Two qubits with antisymmetric exchange, and one mode with rotating-wave coupling

With Pauli matrices X, Y, Z and an untruncated oscillator a, in units of a's quantum,
H = X₁Z₂ − Z₁X₂ + a†a + [(0.8X₂ − 0.8iY₂)a† + h.c.].
Bound the ground energy E from below, by sums of squares and by constraints on the ground state's moments.

Bounds are rounded outwards (lower ones down, upper ones up). Gaps and percentages come from the printed numbers.

H is real and commutes with X₁Z₂(−1)^(a†a). A Ritz state with up to 6 quanta gives E ≤ −2.37126416, which is S ≈ 0.371 below the uncoupled level at −2.000. Dropping the square A†A with A = 0.8X₂ − 0.8iY₂ + a leaves −1.28 − 1.28Z₂ + X₁Z₂ − Z₁X₂, so E ≥ −3.9044, a gap of 4.1 S.

Any other squares A†A may be dropped too, if what remains acts on the qubits alone. Letting A combine a, a† and qubit operators of the same symmetry gives −2.4580, closing 94% of that gap. Further terms in A, the best pair first, with the runners-up in brackets:
Z₂a and Z₂a†: −2.3780, 99.6% closed (in their place, the pair with X₁Z₂a would reach about −2.3853 and that with Y₁Y₂a −2.3916).
Z₁X₂a and Z₁X₂a†: −2.371278, 99.999% closed (in their place, the pair with iZ₁Y₂a would reach about −2.371278 and that with X₁a −2.372726).

Pruned and rounded, such a certificate is H = R + Σ Qᵢⱼvᵢ†vⱼ, with Q positive semidefinite and given by its lower triangle:
v = (Z₁, X₂, iY₂, iX₁Y₂, a, a†, Z₂a, Z₂a†),
Q = [0.25; −0.37, 1.26; −0.06, 0.08, 0.06; 0.13, −0.63, −0.03, 0.37; 0.09, 0.34, −0.06, −0.22, 0.47; −0.09, 0.39, 0.03, −0.22, 0.11, 0.15; 0.11, −0.36, 0.05, 0.17, −0.11, −0.09, 0.27; −0.11, 0.35, 0.02, −0.17, 0.09, 0.11, −0.11, 0.11].
Expanding reproduces H's terms with oscillators, here up to adjoints:
X₂a: 0.34 + 0.39 + 0.05 + 0.02 = 0.8
iY₂a: 0.36 + 0.35 + 0.06 + 0.03 = 0.8
a†a: 0.47 + 0.15 + 0.27 + 0.11 = 1
Z₁a: 0.09 − 0.09 = 0
X₁X₂a: 0.17 − 0.17 = 0
iX₁Y₂a: 0.22 − 0.22 = 0
Z₁Z₂a: 0.11 − 0.11 = 0
a²: 0.11 − 0.11 = 0
Z₂a²: 0.09 − 0.09 = 0
Z₂a†a: −2·0.11 + 2·0.11 = 0
What remains is R = −2.2 + 0.06(X₁ − Z₂) − 0.26(X₁Z₂ − Y₁Y₂ + Z₁X₂), whose lowest eigenvalue gives E ≥ −2.474. This short version closes 93% of the first gap.

Allowing every A that is linear in the oscillator is the same as minimizing ⟨H⟩ over moments of degree 2 with all ⟨A†A⟩ ≥ 0, and gives −2.37126440. An eigenstate also has ⟨[H, O]⟩ = 0.
A ground state has ⟨O†[H, O]⟩ ≥ 0 as well, since O cannot lower its energy. One case limits the fourth moment:
O = a²: ⟨1.6X₂a†²a − 1.6iY₂a†²a + 2a†²a²⟩ ≤ 0.

In the table O runs over the products whose commutator fits the degree, and ⟨Oᵢ†[H, Oⱼ]⟩ is a positive matrix. A row keeps the bound from a subset of its constraints if that came out higher.
constraints | moments | lower bound | gap/S | time
degree 2: squares | 27 | −2.37126440 | 6.5e-7 | 10 ms
and [H, O] | 27 | −2.37126424 | 2.2e-7 | 20 ms
and O†[H, O] | 27 | −2.37126424 | 2.2e-7 | 40 ms
degree 4: squares alone | 65 | −2.37126440 | 6.5e-7 | 20 ms
and O†[H, O] for O = a² | 65 | −2.37126428 | 3.2e-7 | 30 ms
and [H, O] | 65 | −2.37126419 | 8.1e-8 | 30 ms
and O†[H, O] | 65 | −2.37126419* | 8.1e-8 | 70 ms
*Proved, but the solver was too inaccurate to tell whether these constraints give more.
Squares of degree 4 alone gain nothing, as their quartic terms cannot cancel. The solver's residuals are bounded with the ground state's ‖aᵏψ‖ ≤ 1.6ᵏ, which follows from taking those powers for O. Maximizing ⟨H⟩ under the last row's constraints gives E ≤ −2.3712641 with no trial state.

With ⟨H⟩ held below the Ritz bound, the sixth row encloses these moments of the equal mixture of ground states:
moment | first row's optimum (uncertified) | proved
⟨X₁Z₂⟩ | −0.786 | [−0.7863, −0.7862]
⟨Z₁X₂⟩ | 0.920 | [0.9199, 0.9200]
⟨X₂a⟩ | −0.332 | [−0.3319, −0.3318]
⟨iY₂a⟩ | −0.164 | [−0.1639, −0.1638]
⟨a²⟩ | 0.134 | [0.1343, 0.1344]
⟨a†a⟩ | 0.128 | [0.1280, 0.1281]